Free energy of a sixteen-vertex model on the square lattice

Each edge of the infinite square lattice is empty (0) or carries a bond (1). A vertex has Boltzmann weight 1 with no bond or two bonds at a right angle; 2 with four bonds; and is otherwise forbidden. Bound κ = lim Z^(1/N), where Z sums these weights on a rectangle of N vertices, with the outgoing edges free. The free energy per vertex is −kT ln κ.

Bounds are rounded outwards (lower ones down, upper ones up), and the gaps between them come from the printed numbers.

Let λₙ and μₙ be the growth factors of Z per row on an open strip and on a cylinder, with rows of n vertices. Building Z column by column instead uses a matrix S that is symmetric, because the weights are mirror symmetric. Rayleigh's principle for S, with half of a strip as trial vector, gives κ^(n−m) ≥ λₙ/λₘ for even m < n, and tr Sⁿ gives κⁿ ≤ μₙ for even n (Calkin–Wilf).

Each growth factor is the top eigenvalue of a transfer matrix T, in which a row stands for the n edges that lead to the next. Rows equivalent under spatial symmetry form one class. Entry (i, j) sums the weights of all rows of class j that can follow one of class i. Rows that are forbidden, or that nothing can follow, are left out.

With no vertices a row is one free edge, so λ₀ = 2.
Strip of 1, on 0, 1: T = [1 2; 2 2], so λ₁ = (3 + √17)/2 ≈ 3.5616.
Strip of 2, on 00, 01, 11: T = [1 2 2; 1 2 2; 2 4 4], so λ₂ = 7.
Cylinder of 2, joined both ways round, on 00, 01, 11: T = [1 0 2; 0 2 0; 2 0 4], so μ₂ = 5.
Strip of 3, on 000, 001, 010, 011, 101, 111: T = [1 2 0 2 1 2; 1 1 1 4 0 2; 0 2 0 0 2 2; 1 4 0 2 2 4; 1 0 2 4 0 0; 2 4 2 8 0 8] maps (12, 14, 9, 21, 8, 43) to (176, 205, 130, 298, 114, 610), so 610/43 ≤ λ₃ ≤ 176/12. Numerically, λ₃ ≈ 14.269.
Cylinder of 3, on 000, 001, 011, 111: T = [1 0 3 0; 0 2 0 2; 1 0 4 0; 0 6 0 8] has the characteristic factor x² − 10x + 4, so μ₃ = 5 + √21 ≈ 9.5826.
Strip of 4, on 0000, 0001, 0010, 0011, 0101, 0110, 0111, 1001, 1011, 1111: T = [1 2 0 2 0 1 2 1 2 2; 1 1 1 3 1 1 2 0 2 2; 0 1 1 1 1 0 2 1 2 2; 1 3 1 2 0 2 6 2 2 4; 0 1 1 0 2 0 2 0 2 0; 1 2 0 4 0 0 0 2 4 4; 1 2 2 6 2 0 4 2 4 8; 1 0 2 4 0 2 4 0 0 4; 1 2 2 2 2 2 4 0 4 0; 2 4 4 8 0 4 16 4 0 16] maps (38, 39, 33, 75, 13, 54, 108, 63, 35, 232) to (1133, 1152, 973, 2218, 384, 1610, 3212, 1872, 1038, 6872), so 973/33 ≤ λ₄ ≤ 1133/38. Numerically, λ₄ ≈ 29.650.
Cylinder of 4, on 0000, 0001, 0011, 0101, 0111, 1111: T = [1 0 4 0 0 2; 0 2 0 0 4 0; 1 0 6 0 0 4; 0 0 0 2 0 0; 0 4 0 0 8 0; 2 0 16 0 0 16] has the characteristic factor x² − 21x + 4, so μ₄ = (21 + 5√17)/2 ≈ 20.808.
Cylinder of 6, on 000000, 000001, 000011, 000101, 000111, 001001, 001011, 001111, 010101, 010111, 011011, 011111, 111111: T = [1 0 6 0 0 0 0 6 0 0 3 0 2; 0 2 0 0 4 0 4 0 0 0 0 6 0; 1 0 7 0 0 1 0 10 0 0 4 0 4; 0 0 0 3 0 0 0 0 0 6 0 0 0; 0 4 0 0 10 0 8 0 0 0 0 16 0; 0 0 2 0 0 2 0 8 0 0 2 0 4; 0 2 0 0 4 0 6 0 0 0 0 8 0; 1 0 10 0 0 4 0 28 0 0 4 0 16; 0 0 0 0 0 0 0 0 2 0 0 0 0; 0 0 0 6 0 0 0 0 0 12 0 0 0; 1 0 8 0 0 2 0 8 0 0 8 0 0; 0 6 0 0 16 0 16 0 0 0 0 32 0; 2 0 24 0 0 12 0 96 0 0 0 0 64] has the characteristic factor x² − 95x + 225, so μ₆ = (95 + 25√13)/2 ≈ 92.569.

Each eigenvalue lies between a Rayleigh quotient and the largest ratio (Tv)ᵢ/vᵢ of a positive vector (Collatz–Wielandt), and what follows uses those enclosures unrounded, or the exact values. The table skips some odd n, takes the best m, and gives the least gap so far in ln κ over the estimated entropy, Δ ≈ 0.22 per vertex.
n | m | κ ≥ | κ ≤ | gap/Δ | time
1 | 0 | 1.7807 | – | – | <0.01 s
2 | 0 | 1.8708 | 2.2361 | 81% | <0.01 s
3 | 2 | 2.0384 | – | 42% | <0.01 s
4 | 2 | 2.0580 | 2.1358 | 17% | <0.01 s
5 | 4 | 2.0999 | – | 7.7% | <0.01 s
6 | 4 | 2.1060 | 2.1269 | 4.5% | <0.01 s
8 | 6 | 2.1202 | 2.1257 | 1.2% | <0.01 s
10 | 8 | 2.1241 | 2.1256 | 0.32% | 0.01 s
12 | 10 | 2.12513 | 2.12548 | 0.075% | 0.03 s
14 | 12 | 2.125383 | 2.125469 | 0.018% | 0.1 s
16 | 14 | 2.125445 | 2.125467 | 0.0047% | 0.7 s

Parity matters here: μ₃^(1/3) = 2.1240 is below κ.

Altogether 0.7539811 ≤ ln κ ≤ 0.7539916. With all weights raised to the powers 1 ∓ 0.01, μ₁₆ gives κ ≤ 2.114098 and κ ≤ 2.136972. As ln κ is convex in that power, chords to κ ≥ 2.125445 bound its slope, the mean log weight per vertex: 0.5352 ≤ ⟨ln w⟩ ≤ 0.5409. So the entropy has 0.2130 ≤ ln κ − ⟨ln w⟩ ≤ 0.2188.